Cutting a 12-site piece of the triangular lattice into fragments: lower bounds in the Hubbard model

The sites, with one orbital each, lie on a triangular grid:

 1   2           3
   4   5   6   7   8
         9  10  11
      12

The 19 nearest-neighbour bonds are 1–2, 4–5–6–7–8, 9–10–11, 1–4, 2–4, 2–5, 3–7, 3–8, 5–9, 6–9, 6–10, 7–10, 7–11, 8–11 and 9–12. The Hamiltonian is H = −t Σ hᵢⱼ + U Σ nᵢ↑nᵢ↓, where hᵢⱼ = Σσ (c†ᵢσ cⱼσ + h.c.) hops along a bond. Here t = 1 and U = 3, so energies are in units of t.

We bound E₀, the lowest energy of this finite lattice model with eight electrons, using interacting pieces of at most six sites.

Bounds are rounded outwards (lower ones down, upper ones up, after a tiny safety margin that can shift even round values), unless marked “about”. Gaps and percentages come from the printed numbers.

From above, the best determinant found, with Sᶻ = 1, gives −13.674 and a Lanczos vector of spin 0 over 245,025 determinants gives E₀ ≤ −14.386, with a hopping energy of −16.4. For a lower bound, put xᵢ = nᵢ − 1 and qᵢ = xᵢ²/2. Since Σxᵢ = −4, the on-site terms equal 3Σqᵢ − 6, and any multiple μ(Σxᵢ + 4) can be subtracted. If H is cut into pieces, E₀ is at least the sum of their lowest eigenvalues, each taken over all electron numbers N and spins S (Anderson's bound).

Start with the bonds. Each term is shared equally among those of the 19 pieces that contain it. Here μ = −3.6, which leaves a constant of 8.4. Like pieces share a row.

piece | how many | N, S | energy ≥
−h₁₂ + 1.5q₁ + q₂ + 1.8x₁ + 1.2x₂ | 3 | 1, 1/2 | −1.891
−h₂₄ + q₂ + q₄ + 1.2(x₂ + x₄) | 2 | 1, 1/2 | −1.701
−h₂₅ + q₂ + 0.75q₅ + 1.2x₂ + 0.9x₅ | 3 | 2, 0 | −1.625
−h₃₇ + 1.5q₃ + 0.6q₇ + 1.8x₃ + 0.72x₇ | 1 | 1, 1/2 | −1.784
−h₅₆ + 0.75(q₅ + q₆) + 0.9(x₅ + x₆) | 5 | 2, 0 | −1.660
−h₆₇ + 0.75q₆ + 0.6q₇ + 0.9x₆ + 0.72x₇ | 2 | 2, 0 | −1.697
−h₇₈ + 0.6q₇ + q₈ + 0.72x₇ + 1.2x₈ | 2 | 2, 0 | −1.678
−h₉,₁₂ + 0.75q₉ + 3q₁₂ + 0.9x₉ + 3.6x₁₂ | 1 | 0, 0 | −2.626

So E₀ ≥ 8.4 − 3×1.891 − 2×1.701 − 3×1.625 − 1.784 − 5×1.660 − 2×1.697 − 2×1.678 − 2.626 = −25.010. The pieces' ground states disagree: ⟨q₉⟩ is 0.204 in {5, 9} but 0.500 in {9, 12} (the symmetry-averaged trial state has 0.228). Moving a little of a term to the piece where it contributes the higher energy raises the sum.

The next table tunes the shares, then adds a free-electron piece that spans the whole graph (its minimum is −Σ|one-electron levels|), and then lets overlapping pieces trade terms Sᵢ·Sⱼ, xᵢxⱼ and longer hops that cancel in the sum. Each entry has its own tuned μ. A piece that lies inside a larger one is dropped.

pieces | how many | sites in each | equal | tuned | free piece | trades | gap/hopping energy | seconds
bonds | 19 | 2 | −24.99 | −24.27 | −16.60 | −16.60 | 14% | 2.0
stars (a site and its neighbours) | 6 | 4–6 | −16.36 | −15.19 | −15.08 | −14.96 | 3.5% | 8.4
connected triples | 32 | 3 | −23.12 | −22.14 | −16.46 | −15.95 | 9.5% | 11
connected sets of four | 53 | 4 | −20.42 | −16.67 | −15.62 | −15.33 | 5.8% | 51

For the stars, the three steps remove 59%, 6% and 6% of the equal shares' gap. Without the free piece, the tuned bonds and connected triples do worse than simply dropping U, which gives about −17.27.

Here is a whole certificate on the stars, with the shares from the column “free piece” rounded. Here μ = −1.31, which leaves a constant of −0.76. Two pieces are left with no terms. A piece's slack is its mean in the trial state less its bound.

piece | copies | N, S | energy ≥ | slack
−0.83(h₁₂ + h₁₄) − 0.97h₂₄ − 0.66(h₂₅ + h₄₅) + 3(q₁ + q₂ + q₄) + 1.76q₅ + 1.27x₁ + 1.34(x₂ + x₄) + 0.5x₅ | 1 | 3, 1/2 | −3.072 | 0.085
−0.85h₃₇ − 0.92h₃₈ − 0.55(h₆₇ + h₁₀,₁₁) − 0.08h₆,₁₀ − 0.89h₇₈ − 0.78h₇,₁₀ − 0.72h₇,₁₁ − 0.84h₈,₁₁ + 3(q₃ + q₇ + q₈ + q₁₁) − 0.03q₆ + 1.77q₁₀ + 1.28x₃ + 0.12x₆ + 1.19x₇ + 1.3x₈ + 0.72x₁₀ + 1.02x₁₁ | 1 | 4, 0 | −4.047 | 0.115
−0.21h₅₆ − 0.04h₅₉ − 0.09h₆₇ − 0.14h₆₉ − 0.2h₆,₁₀ − 0.02h₇,₁₀ − 0.06h₉,₁₀ + 0.26q₅ + 1.13q₆ + 0.13q₉ + 0.4q₁₀ + 0.11x₅ + 0.47x₆ + 0.02x₇ + 0.12x₁₀ | 1 | 3, 1/2 | −0.501 | 0.075
−0.26h₅₆ − 0.57h₅₉ − 0.61h₆₉ − 0.29h₆,₁₀ − 0.49h₉,₁₀ − 0.86h₉,₁₂ + 0.98q₅ + 1.9q₆ + 2.87q₉ + 0.83q₁₀ + 3q₁₂ + 0.36x₅ + 0.64x₆ + 1.2x₉ + 0.29x₁₀ + 1.26x₁₂ | 1 | 3, 1/2 | −1.996 | 0.200
−0.17(h₁₂ + h₁₄) − 0.03h₂₄ − 0.34(h₂₅ + h₄₅) − 0.15h₃₇ − 0.08h₃₈ − 0.53h₅₆ − 0.39h₅₉ − 0.36h₆₇ − 0.25h₆₉ − 0.43h₆,₁₀ − 0.11h₇₈ − 0.2h₇,₁₀ − 0.28h₇,₁₁ − 0.16h₈,₁₁ − 0.45(h₉,₁₀ + h₁₀,₁₁) − 0.14h₉,₁₂ + 0.04x₁ − 0.03(x₂ + x₄) + 0.03x₃ + 0.34x₅ + 0.08x₆ + 0.1x₇ + 0.01x₈ + 0.11x₉ + 0.18x₁₀ + 0.29x₁₁ + 0.05x₁₂ | 1 | free | −4.712 | 0.226

So E₀ ≥ −0.76 − 3.072 − 4.047 − 0.501 − 1.996 − 4.712 = −15.088. The slacks add up to 0.701, which is this certificate's gap up to rounding, and 32% of that lies in the free piece. The best entry in the table of all the cuts gives −14.96 ≤ E₀ ≤ −14.386.